Is there a gap in a qubit chain with the move 000 ↔ 001 ↔ 110?

Each site of an infinite chain has the states |0⟩, |1⟩, and H = Σhᵢ, where hᵢ acts on 3 consecutive sites as 3P₁ + P₂, with orthogonal projectors on
P₁: 2|000⟩ − |001⟩ − |110⟩
P₂: |100⟩
Bound Δ, the infimum of the positive spectrum over all finite defects and domain walls between zero-energy states.

All bounds are rounded outwards (lower ones down, upper ones up). The percentage width comes from the printed bounds, as does the percentage after “at least”, which is rounded down.

Up to period 3, the repeating patterns on which no term acts are 1 and 01.

Upper bounds. H maps a finite defect in such patterns only to other shapes and positions of it, and any positive level among these is at least Δ. A search of hundreds of defects for low levels gave this example:
- …1010 0 111… reaches more than 1000 shapes. Keeping 3, 10, 40, 200, 1000 of them, always adding the narrowest neighbour (widths up to 2, 4, 6, 8, 10), and minimizing ⟨H²⟩/⟨H⟩, which ignores zero modes, gives Δ ≤ 0.937, 0.1158, 0.111575, 0.111572, 0.111572.

On 4 sites, h₁+h₂ splits the strings on which it acts into connected classes:
0000 0001 0010 0011 0110 1100 1101: [[8,−2,−2,0,−2,−2,0], [−2,5,0,−2,1,0,−2], [−2,0,1,0,0,1,0], [0,−2,0,1,0,0,1], [−2,1,0,0,1,0,0], [−2,0,1,0,0,3,0], [0,−2,0,1,0,0,1]]/2, characteristic polynomial x³(2x⁴ − 20x³ + 61x² − 62x + 16), eigenvalues 0 (×3), 0.388, 1.28, 3.05, 5.28
0100: 1
1000 1001 1110: [[6,−2,−2], [−2,3,1], [−2,1,1]]/2, characteristic polynomial (x − 1)(2x² − 8x + 1), eigenvalues (4 − √14)/2, 1, (4 + √14)/2

On 5 sites, h₁+h₂+h₃ has these classes:
the 15 strings connected to 00000: eigenvalues 0 (×3), 0.0379, 0.113, 0.205, 0.414, …
01000 01001 01110: [[6,−2,−2], [−2,3,1], [−2,1,1]]/2, characteristic polynomial (x − 1)(2x² − 8x + 1), eigenvalues (4 − √14)/2, 1, (4 + √14)/2
10000 10001 10010 10011 10110 11100 11101: [[10,−2,−2,0,−2,−2,0], [−2,7,0,−2,1,0,−2], [−2,0,3,0,0,1,0], [0,−2,0,3,0,0,1], [−2,1,0,0,1,0,0], [−2,0,1,0,0,3,0], [0,−2,0,1,0,0,1]]/2, characteristic polynomial (x − 1)²(4x⁵ − 48x⁴ + 176x³ − 208x² + 57x − 4), eigenvalues 0.111, 0.238, 1 (×2), 1.57, …
10100: 1

Lower bounds. Let εₘ be the least nonzero level of m consecutive terms with open ends. Terms more than 2 apart commute, so their products are ≥ 0, and ‖h‖ ≤ 3. Squaring the block and adding its translates, as Knabe did, then gives Δ ≥ (mεₘ − 2² × 3)/(m − 2), which no length below makes positive. More flexibly, a semidefinite program makes Σᵢⱼhᵢhⱼ/(m − |i − j|) − γΣhᵢ/m + Y⊗1 − 1⊗Y ≥ 0 on the block, where Y acts on the excited states of m − 1 terms, within each class of strings that they connect. Over all translates Y cancels and only distant products are missing, so H² ≥ γH and Δ ≥ γ.
m | largest matrix | εₘ ≥ | in the class of | unknowns in Y | γ | seconds
3 | 15 | 0.0378 | 00000 | 17 | fails (≈ −2.8) | 0.03
4 | 31 | 0.0263 | 000000 | 113 | fails (≈ −0.17) | 0.04
5 | 63 | 0.0264 | 0000000 | 561 | 0.11077 | 0.3
6 | 127 | 0.0264 | 00000000 | 2481 | 0.111568 | 4
7 | 255 | 0.0264 | 000000000 | – | not run | 0.08

What mattered at m = 5. Each version of that inequality is limited by a worst block state (uncertified), whose products at distance 0, 1, … add up to about the best γ, in units of its energy. With Y = 0 it has 42, 4, 53, 1, <1% of its energy on successive terms, whereas Y forces equal shares.
version | % of its energy in the leading parts of h | products by distance | γ
Y = 0 | P₁: 91, P₂: 9 | 2.828, −0.168, −4.149, 0.073, 0.010 | none
no products beyond distance 2 | P₁: 62, P₂: 38 | 2.238, −1.307, −1.192 | none
full | P₂: 77, P₁: 23 | 1.459, −0.969, −0.392, 0.011, 0.002 | 0.11077

So 0.111568 ≤ Δ ≤ 0.111572, a width of 0.0036% of the upper bound. The level ε₇ ≤ 0.0265, with 12, 12, 57, 18, 1, ≈0, ≈0% of its energy on successive terms, lies at least 76% below Δ: the ends put it inside the bulk gap.